A moment bootstrap for the spinless t–V model on the anisotropic triangular lattice at n = 3/4

Spinless fermions move on an infinite two-dimensional lattice. The bond vectors, in the lattice basis, are of two types:
  α (sides): (1,0), (0,1), with t = 1, V = 0.5
  β (one diagonal): (1,1), with t = 0.7, V = 0.35
Each site has six bonds.

  H = Σ_bonds [−t T_ij + V n_i n_j],

with T_ij = c†_i c_j + h.c. and n_i = c†_i c_i. There are n = 3/4 fermions per site, and e is the ground-state energy per site. Which families of operators raise the lower bound on e most?

Bounds on e are rounded outwards (lower ones down, upper ones up), and a tiny safety margin can shift even round values. Gaps and percentages come from the rounded bounds.

For any operators O_a, the matrix ⟨O_a† O_b⟩ is positive semidefinite. The expectation values (moments) of a ground state averaged over the symmetries of H obey this. So the least energy of all symmetric moments that do, and that have the given density, is a lower bound, which a sum of squares certifies. Sites are named by position, so 10 is the site at (1,0). The equation of motion
  [c(11), H] = −0.7 [c(00) + c(22)] − [c(01) + c(10) + c(12) + c(21)] + 0.35 [n(00) + n(22)] c(11) + 0.5 [n(01) + n(10) + n(12) + n(21)] c(11)
suggests which O to try.

Positive density matrices on single bonds, kept throughout, give e ≥ −0.67501. At that optimum the amplitudes g = ⟨c†_i c_j⟩ around a site have Σg² = 6 × 0.250² ≈ 0.375, above Pauli's limit ⟨n⟩(1 − ⟨n⟩) = 0.750 × 0.250 ≈ 0.188. Operators are taken from windows: those of radius 0 to 3, counted in bonds, around the site 00 hold 1, 7, 19 and 37 sites. Taking as O every c_i and c†_i in the largest window gives 0.07160. With windows of radius 0, 1, 2 and 3 this bound is −0.67501, −0.03215, 0.05051 and 0.07160.

Upper bounds come from trial states. Uncorrelated sites, filled at random, have energy 243/320. A Hartree–Fock state with about equal densities on all sites gives e ≤ 0.15687. Separate strips holding 8/9 of the bonds, in matrix-product states of bond dimension 50, give e ≤ 0.18900. A gap is the distance from a lower bound to 0.15687, relative to the energy 243/320 − 0.15687 ≈ 0.60251 gained over the uncorrelated sites.

Each round now tries every remaining family and keeps the best. One-site operators fill the window of radius 3, and the others that of radius 2, which has 42 bonds. Here a pair i, j is a bond; l is two bonds from i; ñ_i = n_i − ½. Adjoints are included. The 7-site ρ is the density matrix of the sites 00 01 10 11 12 21 22. A ground state also has ⟨[H, O]⟩ = 0, which is tried for number-conserving O of low degree whose equation needs no new moments. Each entry is the rise of the rounded lower bound, in percent of the distance 0.08527 from 0.07160 to the upper bound, and 0 stands for anything under 0.05.
family | new moments at first | round 1 | round 2 | round 3 | round 4
{n_i, c†_i c_j} | 226 | 14.0 | 3.4 | 0.5 | kept
c_i c_j | 70 | 12.2 | 0 | 0 | 0
ñ_i c_j | 344 | 54.8 | kept | kept | kept
ñ_i ñ_j | 67 | 0 | 0 | 0 | 0.2
c†_i c_l | 285 | 0 | 0.1 | 0 | 1.2
c_i c_l | 159 | 0 | 0 | 0 | 0
7-site ρ | 482 | 32.6 | 5.5 | kept | kept
⟨[H, O]⟩ = 0 | 0 | no equations | no equations | 0 | 0.1
Once {n_i, c†_i c_j} is in, the gain from c†_i c_l grows from 0% to 1.2%. Most of what 7-site ρ offered in round 1 is also supplied by ñ_i c_j. Most of what c_i c_j offered in round 1 is also supplied by ñ_i c_j.

In the ladder each row adds to those above it. The last columns are some uncertified means at one optimum. Sums and limits use their unrounded values.
added | moments | largest matrix | seconds for this solve alone | lower bound | gap | T_ij on α | n_i n_j on α | T_ij on β | n_i n_j on β | Σg² | Pauli's limit
bonds only | 5 | 2 | <0.1 | −0.67501 | 138% | 0.500 | 0.500 | 0.500 | 0.500 | 0.375 | 0.188
c_i | 39 | 37 | <0.1 | 0.07160 | 14% | 0.303 | 0.500 | −0.003 | 0.500 | 0.092 | 0.188
ñ_i c_j | 383 | 121 | 1 | 0.11829 | 6.4% | 0.302 | 0.521 | −0.016 | 0.544 | 0.091 | 0.188
7-site ρ | 808 | 121 | 3 | 0.12296 | 5.6% | 0.305 | 0.526 | −0.020 | 0.549 | 0.093 | 0.188
{n_i, c†_i c_j} | 998 | 122 | 3 | 0.12342 | 5.6% | 0.305 | 0.527 | −0.021 | 0.551 | 0.093 | 0.188
c†_i c_l | 1576 | 236 | 10 | 0.12441 | 5.4% | 0.306 | 0.528 | −0.023 | 0.553 | 0.094 | 0.188
all the others at once | 2123 | 278 | 19 | 0.12472 | 5.3% | 0.307 | 0.529 | −0.023 | 0.553 | 0.094 | 0.188

From the bound 0.12441 after round 4, leaving out c_i costs 0.01817; ñ_i c_j costs 0.00911; {n_i, c†_i c_j} costs 0.00145; c†_i c_l costs 0.00099; 7-site ρ costs 0.00074.

The gap 0.03215 of the best bound splits among the terms of H by the difference of their uncertified means:
term | coefficient per site | mean in the bound | in the best trial state | part of the gap
T_ij on α bonds | −2 | 0.3067 | 0.2951 | 0.023
n_i n_j on α bonds | 1 | 0.5287 | 0.5407 | 0.012
T_ij on β bonds | −0.7 | −0.0226 | −0.0135 | −0.006
n_i n_j on β bonds | 0.35 | 0.5534 | 0.5625 | 0.003

Result: 0.12472 ≤ e ≤ 0.15687, a gap of 5.3%.